Weighted clusters for the spin-1 Heisenberg model on the kisrhombille lattice, J = (1, −0.5, −0.6)

Spins 1 sit on the infinite kisrhombille lattice (the dual of the tiling 4.6.12). Its 2D cell has six sites (A, B1, B2, C1 to C3), and B1(−1,0) is B1 shifted by (−1,0) cells. Each cell's 18 bonds form three symmetry classes:
class 1, J₁ = 1: A–B1, A–B1(−1,0), A–B1(−1,1), A–B2, A–B2(0,1), A–B2(−1,1) (making a connected net)
class 2, J₂ = −0.5: B1–C1, B1–C2, B1–C3(1,0), B2–C1, B2–C2(0,−1), B2–C3 (making a connected net)
class 3, J₃ = −0.6: A–C1, A–C1(−1,1), A–C2, A–C2(−1,0), A–C3, A–C3(0,1) (making a connected net)
H = Σ J Sᵢ·Sⱼ counts each bond once, with ħ = 1. Bound the ground-state energy per site, e.

Bounds are rounded outwards (lower ones down, upper ones up). Unless stated otherwise, gaps and percentages come from the printed numbers.

Let c₁, c₂, c₃ be the means of ⟨S·S⟩ over each class. Then e = c₁ − 0.5 c₂ − 0.6 c₃. Adding angular momenta shows −c₂ ≥ −1 on a bond, −c₃ ≥ −1 on a bond and 6c₁ ≥ −7 on a six-arm star (A, B1, B2, B1(−1,0), B2(0,1), B1(−1,1), B2(−1,1)). Multiplying by 0.5, 0.6 and 1/6 and summing gives e ≥ −2.2667.

Any state bounds e from above. These repeat a unit along the given cell vectors, perhaps with commuting or disjoint gates on top, so that interval arithmetic can evaluate them on the infinite lattice.
optimized unit | repeated by | e ≤
six unentangled spins | (1,0) (0,1) | −1.1666
six spins with 18 commuting gates exp(−iθSᶻSᶻ), one a bond, in local axes | (1,0) (0,1) | −1.2754
one 10-site, one 7-site and seven 1-site clusters | (2,−2) (1,1) | −1.2343
one 10-site, one 7-site and seven 1-site clusters joined by five 3-site gates | (2,−2) (1,1) | −1.2679

For Anderson's cluster bound, spread one cell's total couplings, 6 for c₁, −3 for c₂ and −3.6 for c₃, over the matching terms in a cluster, to make an operator W. Averaged over its symmetry copies, ⟨W⟩ = 6e in the ground state, so e ≥ λ/6 for its lowest eigenvalue λ. The weights can be tuned, and other terms added with weights that cancel over equivalent places, since neither changes that average. These are six of 49 clusters tried with tuned weights, each the best trade-off of bound and simplicity in its size range, except IV, picked as a weaker contrast:
I, a class-3 bond with two of its twelve neighbours: A, C1, B1, B2
II, C1 with its four neighbours: C1, B1, B2, A, A(1,−1)
III, a class-3 bond with five of its twelve neighbours: A, C1, A(1,−1), B1, B2, B1(−1,0), B2(0,1)
IV, B1 with its six neighbours: B1, C1, C2, C3(1,0), A, A(1,0), A(1,−1)
V, a class-3 bond with six of its twelve neighbours: A, C1, A(1,−1), C1(−1,1), B1, B2, B1(−1,0), B2(0,1)
VI, a class-1 bond with eight of its 14 neighbours: A, B1, C1, C2, B2, B2(0,1), A(1,0), A(1,−1), B1(−1,0), B1(−1,1)

The table has certified lower bounds on e, with the number of free weights in brackets. The gap is from a row's best bound to the best trial state's energy, relative to that energy's magnitude, 1.2754.
cluster | sites | bonds by class | equal weights | tuned weights | added pair terms | added four-site terms | gap | seconds
I | 4 | 2+2+1 | −1.6870 | none free | none free | none free | 32% | <0.1
II | 5 | 4+2+2 | −1.5325 | none free | none free | none free | 20% | 0.1
III | 7 | 6+2+2 | −1.5028 | −1.4648 (3) | −1.4425 (8) | −1.4416 (12) | 13% | 0.7
IV | 7 | 3+3+6 | −1.5900 | none free | none free | none free | 25% | <0.1
V | 8 | 6+2+3 | −1.6482 | −1.4648 (4) | −1.4390 (12) | −1.4366 (19) | 13% | 2
VI | 10 | 9+4+4 | −1.4561 | −1.4059 (6) | −1.3864 (24) | not run | 8.7% | 46
On VI, tuned weights close 28% of the gap from −1.4561 and added pair terms 11%. The 5 sites of II beat the 7 of IV by 0.0575.

Number the sites of VI from 1 to 10. Each row's terms share its weight evenly.
for | terms | equal weight | mean in a ground state of that W | tuned weight
c₁ | 1–2 | 2/3 | −0.680 | 1.5
c₁ | 1–5, 1–6 | 4/3 | −0.888 | 2.3
c₁ | 1–9, 1–10 | 4/3 | −1.290 | 1.1
c₁ | 2–7, 2–8 | 4/3 | −1.099 | 0.7
c₁ | 5–8, 6–7 | 4/3 | −1.404 | 0.4
c₂ | 2–3, 2–4 | −1.5 | 0.254 | −1.4
c₂ | 3–5, 4–6 | −1.5 | 0.048 | −1.6
c₃ | 1–3, 1–4 | −1.8 | 0.573 | −2.7
c₃ | 3–8, 4–7 | −1.8 | 0.309 | −0.9
Equal weights let c₁ be −1.404 on 5–8 but −0.680 on the equivalent 1–2. Tuning gives these two terms the weights 0.20 and 1.5, and both means become −1.092 in a mixture of the tuned W's lowest states. For total Sᶻ = 1, 2, 3, 4, 5, W's lowest levels are −8.4364, −8.4364, −8.4364, −8.3989, −8.2796, and no other sector goes below the least of them. With these rounded weights, interval Cholesky factorization proves W ≥ −8.4365, so e ≥ −1.4061. The table's −1.4059 comes from a separate certificate, with the weights tuned to seven decimals.

That optimum still tells apart operators that the lattice makes equivalent. Added terms equalize the sets (a), (b) and (c) in turn, each the best of up to four tried, using four of the 18 further free weights.
set | added terms | mean just before its turn | weight
(a) | S·S on 2–9, 2–10 | 0.755 | −0.38
(a) | S·S on 5–6 | 0.913 | −0.1
(a) | S·S on 9–10 | 1.000 | 0.48
(b) | S·S on 2–5, 2–6 | 0.941 | 0.46
(b) | S·S on 5–9, 6–10 | 0.874 | −0.46
(c) | (S·S)² on 3–6, 4–5 | 1.288 | −0.06
(c) | (S·S)² on 3–9, 4–10 | 1.384 | 0.06
The nine earlier weights are now 1.45, 2.23, 1.35, 0.56, 0.41, −1.4, −1.6, −2.86, −0.74. With this rounding, W ≥ −8.3251, so e ≥ −1.3876, a gain of 0.0185. With unrounded weights, the three steps bring 82%, 15% and 3% of the gain. The table's −1.3864 comes from a separate certificate, with all 24 free weights tuned to seven decimals.

The best lower bound is the table's entry for VI with added pair terms, whose certificate isn't printed. So −1.3864 ≤ e ≤ −1.2754, which is 0.1088 to 0.2198 below the unentangled state's −1.1666.
uncertified mean | optimum of cluster VI | best trial state | difference × coefficient in e
c₁ | −1.0842 | −1.0006 | 0.0836
c₂ | 0.0312 | −0.1359 | 0.0836
c₃ | 0.4775 | 0.5714 | −0.0563
The last column adds up to 0.1109, which differs from cluster VI's gap of 0.1110 owing to rounding.

Retuning cluster III, without added terms, at other values of J₃ gives these bounds, beside its uncertified means:
J₃ | e ≥ | c₁ | c₂ | c₃
−1.2 | −1.9114 | −1.20 | −0.76 | 0.91
−1 | −1.7352 | −1.18 | −0.57 | 0.84
−0.8 | −1.5820 | −1.16 | −0.23 | 0.68
−0.4 | −1.4333 | −1.22 | 0.60 | −0.22
−0.2 | −1.5363 | −1.25 | 0.88 | −0.76
0.2 | −1.9407 | −1.21 | 1.00 | −1.17
Used as a trial state at another J₃, the original ground state has energy e + (c₃)(J₃ + 0.6), which can't be below that row's bound. Since e ≤ −1.2754, J₃ = −0.2 gives c₃ ≥ (−1.5363 + 1.2754)/0.4 ≥ −0.653.